Effective mass along ∇x from the ground state's density, in a hexagonal lattice with plane group p6mm

In the infinite continuum, H = −∇² + (∇²√ρ)/√ρ has ground state √ρ, where

ρ = 1 + 0.4 C₁ + 0.3 C₂
C₁ = cos x + cos y + cos(x − y)
C₂ = cos(2x − y) + cos(x − 2y) + cos(x + y)

The coordinates are the phases of the reciprocal basis vectors, in which ∇² = ∂x² + ∂x∂y + ∂y². For small k along ∇x the lowest band is φ|k|². Bound φ = m/m*, which is also a mean-field condensate's superfluid fraction at this density.

Bounds are rounded outwards (lower ones down, upper ones up). Percentages come from the printed numbers.

For periodic u, the state √ρ exp(iκ(x + u)) has energy κ²J, where J = ⟨ρ|∇(x + u)|²⟩ is a mean over the cell. The best u is exact to order κ², so φ = min J. Subdivision and a term-by-term estimate prove 0.29 ≤ ρ ≤ 3.1, so φ ≥ 0.29. By Cauchy–Schwarz, any conserved current also gives a lower bound. A uniform one gives φ ≥ 1/⟨1/ρ⟩ ≥ 0.74. At fixed x, ρ averages to 1 + 0.4 cos x, so the best u(x) gives the harmonic mean of that, φ ≤ 0.92.

Any u has a residual r = ∇·ρ∇(x + u), and correcting it would lower J by exactly ⟨r (−∇·ρ∇)⁻¹ r⟩. Replacing ρ there by its extremes puts the minimum between J − R/0.29 and J − R/3.1, where R = ⟨r (−∇²)⁻¹ r⟩. These eleven waves are needed, with −∇²f = tf:

wave | t | mean square
f₁ = sin x | 1 | 1/2
f₂ = sin y + sin(x − y) | 1 | 1
f₃ = sin(2x − y) + sin(x + y) | 3 | 1
f₄ = sin 2x | 4 | 1/2
f₅ = sin 2y + sin(2x − 2y) | 4 | 1
f₆ = sin(3x − y) + sin(2x + y) | 7 | 1
f₇ = sin(3x − 2y) + sin(x + 2y) | 7 | 1
f₈ = sin(2x − 3y) − sin(x − 3y) | 7 | 1
f₉ = sin 3x | 9 | 1/2
f₁₀ = sin 3y + sin(3x − 3y) | 9 | 1
f₁₁ = sin(4x − 2y) + sin(2x + 2y) | 12 | 1

∇x·∇C₁ = −f₁ − 0.5 f₂ and ∇x·∇C₂ = −1.5 f₃. So u = 0 has r = −0.4 f₁ − 0.2 f₂ − 0.45 f₃ and R = 0.4²×(1/2)/1 + 0.2²×1/1 + 0.45²×1/3 ≈ 0.1875, giving 0.35 ≤ φ ≤ 0.94, which gains nothing from below. Next vary u in f₁, f₂ and f₃.

−∇·(C₁∇f₁) = (1/4) f₂ + (3/4) f₃ + f₄
−∇·(C₂∇f₁) = (1/4) f₂ + (1/2) f₅ + (5/4) f₆
−∇·(C₁∇f₂) = (1/2) f₁ − (1/4) f₂ + (3/4) f₃ + f₅
−∇·(C₂∇f₂) = (1/2) f₁ − (1/4) f₂ + f₄ − (1/2) f₅ + (5/4) f₇ + (5/4) f₈
−∇·(C₁∇f₃) = (3/2) f₁ + (3/4) f₂ + 3 f₄ + (3/2) f₅ + (9/4) f₆ + (9/4) f₇
−∇·(C₂∇f₃) = (3/4) f₃ + (9/2) f₉ + (9/4) f₁₀ + 3 f₁₁

With coefficients c₁, c₂ and c₃, J = 1 + 0.4 c₁ + 0.4 c₂ + 0.9 c₃ + 0.5 c₁² + 0.35 c₁c₂ + 0.6 c₁c₃ + 0.825 c₂² + 0.6 c₂c₃ + 3.225 c₃². Near its minimum, u = −0.29 f₁ − 0.14 f₂ − 0.1 f₃ has J ≈ 0.8685 and
r = −0.001 f₁ − 0.00375 f₂ + 0.0015 f₃ + 0.278 f₄ + 0.1385 f₅ + 0.19875 f₆ + 0.1425 f₇ + 0.0525 f₈ + 0.135 f₉ + 0.0675 f₁₀ + 0.09 f₁₁.
Then R ≈ 0.0256 (its largest parts being 38% from f₄, 22% from f₆ and 19% from f₅), so 0.780 ≤ φ ≤ 0.861. The best u has the symmetry of ∇x·∇ρ, and all such waves up to a cutoff give:

symmetrized waves in u | J ≤ | φ ≥ | φ ≤ | width/(1 − φ) | time
3 with t ≤ 3 | 0.869 | 0.780 | 0.861 | 53% | 5 ms
8 with t ≤ 7 | 0.8490 | 0.8414 | 0.8483 | 4.5% | 0.7 ms
19 with t ≤ 19 | 0.84641 | 0.84581 | 0.84635 | 0.35% | 0.8 ms
42 with t ≤ 43 | 0.846206 | 0.846187 | 0.846205 | 0.012% | 0.9 ms
94 with t ≤ 100 | 0.84619887 | 0.84619877 | 0.84619886 | 5.9×10⁻⁵% | 5 ms

So 1.18175531 ≤ m*/m ≤ 1.18175545. Second order in ρ − 1 gives 1 − 0.1875, which is provably too low, by about 22% of 1 − φ.

Changing the modulation gives:

ρ | second order | certified φ
1 + 0.2 C₁ + 0.15 C₂ | 0.953 | [0.959, 0.960]
1 + 0.3 C₂ | 0.933 | [0.933, 0.934]
1 + 0.4 C₁ | 0.880 | [0.878, 0.879]